The transverse-field Ising model on a polyhedron of 12 triangles and 3 quadrilaterals, at Γ = 2

With Pauli matrices on 11 sites, H = C − Γ Σ Xᵢ and C = Σ J ZᵢZⱼ over 24 bonds:
J = 2 on 3–8, 7–8, 8–9, 8–11
J = 1 on 1–2, 1–4, 1–10, 2–3, 2–11, 3–4, 3–7, 4–5, 4–7, 5–6, 5–10, 6–7, 6–9, 9–10, 9–11, 10–11
J = −1 on 2–4, 2–10, 4–6, 6–10
Bound the lowest energy E₀.

Bounds are rounded outwards (lower ones down, upper ones up), and the values g(b) are rounded down before they are summed. Errors come from the printed bounds.

C is least, −24, in 2 configurations, such as {2,4,6,8,10} down, which frustrates 3–7, 9–11. So −24 − 11×2 = −46 ≤ E₀ ≤ −24. Give each site half of its bonds' energy, of size at most ½Σ|J|. Xᵢ anticommutes with that, so E₀ ≥ −2×√(2² + 1.5²) − 6×√(2² + 2.5²) − 2×√(2² + 3²) − √(2² + 4²) ≥ −35.893.

No off-diagonal element is positive, so E₀ ≥ min Hψ/ψ over configurations, for any ψ > 0 (Barta). Take ψ = r^(C/2) with r = 0.812. If flipping site i raises C by 2bᵢ, then Hψ/ψ = Σ g(bᵢ) with g(b) = −b/2 − 2×0.812ᵇ, which is at least −4.378 at b = 8, −3.574 at 6, −3.207 at 5, −2.87 at 4, −2.571 at 3, −2.319 at 2, −2.124 at 1, −2 at 0, −1.964 at −1, −2.034 at −2, −2.236 at −3, −2.601 at −4, −3.166 at −5, −3.978 at −6, −6.583 at −8. The worst configuration at 8 of the 20 values of C:
C | configurations | down spins of the worst | Hψ/ψ
−24 | 2 | {2,4,6,8,10} | g(8) + 2g(6) + 2g(5) + 6g(3) ≥ −33.366
−18 | 12 | {1,2,4,6,8,10} | g(8) + g(5) + 2g(4) + 6g(3) + g(−3) ≥ −30.987
−14 | 4 | {2,4,8,10} | g(8) + g(5) + 2g(4) + 3g(3) + 3g(1) + g(−5) ≥ −30.576
−8 | 92 | {2,4,6,10} | 2g(6) + 2g(5) + 2g(3) + 4g(−1) + g(−8) ≥ −33.143
−6 | 168 | {2,3,4,6,8} | g(5) + 2g(4) + g(3) + 5g(1) + g(−3) + g(−6) ≥ −28.352
2 | 200 | {2,4,10} | g(5) + 2g(4) + g(3) + g(1) + 2g(−1) + 2g(−3) + g(−5) + g(−8) ≥ −31.791
8 | 122 | {1,5} | 2g(3) + 2g(2) + 2g(1) + 4g(−5) + g(−8) ≥ −33.275
20 | 2 | {} | 2g(−1) + 2g(−2) + 2g(−3) + 4g(−5) + g(−8) ≥ −31.715
The other 12 values of C give at least −32.142, so Barta's bound is E₀ ≥ −33.366.

The eigenvector certifies −29.61463 ≤ E₀ ≤ −29.61462. It has mean X ≈ 0.51, and weight ≈ 0.45 on the 2 minima of C. Optimized Barta and Rayleigh bounds, with sizes counted after symmetry, and errors from that upper end relative to the 5.61462 that it gains below −24:
  log ψ ∝ C (1 parameter): −33.347 (66%) and −28.920 (12%)
  a weight per bond (7 parameters): −31.168 (28%) and −29.077 (9.6%)
  + ZᵢZⱼ at distance 2 (19 parameters): −30.338 (13%) and −29.459 (2.8%)
  + all ZᵢZⱼ (20 parameters): −30.304 (12%) and −29.470 (2.6%)
  + any function of each bᵢ (33 parameters, 0.2 s): −29.758 (2.6%) and −29.590 (0.44%)
Minimizing ⟨H⟩ subject only to ⟨O†O⟩ ≥ 0 needs no enumeration. It gives −30.230 (11%; 65 moments) with O spanned by 1 and single Paulis, −30.230 (11%; 172 moments) with bond ZZ too and −29.680 (1.2%; 1308 moments, 2 s) with all bond strings.

The two simple lower bounds at other fields, each retuned, with wC shared out among the sites and the rest bounded by C's minimum:
Γ | w | anticommutation ≥ | r | Barta ≥ | E₀ ≤
0.25 | 0.15 | −25.46 | 0.602 | −24.40 | −24.08
1 | 0.65 | −29.82 | 0.732 | −27.17 | −25.41
3 | 1 | −43.63 | 0.8578 | −41.43 | −36.87
10 | 1 | −113.73 | 0.9511 | −112.72 | −110.90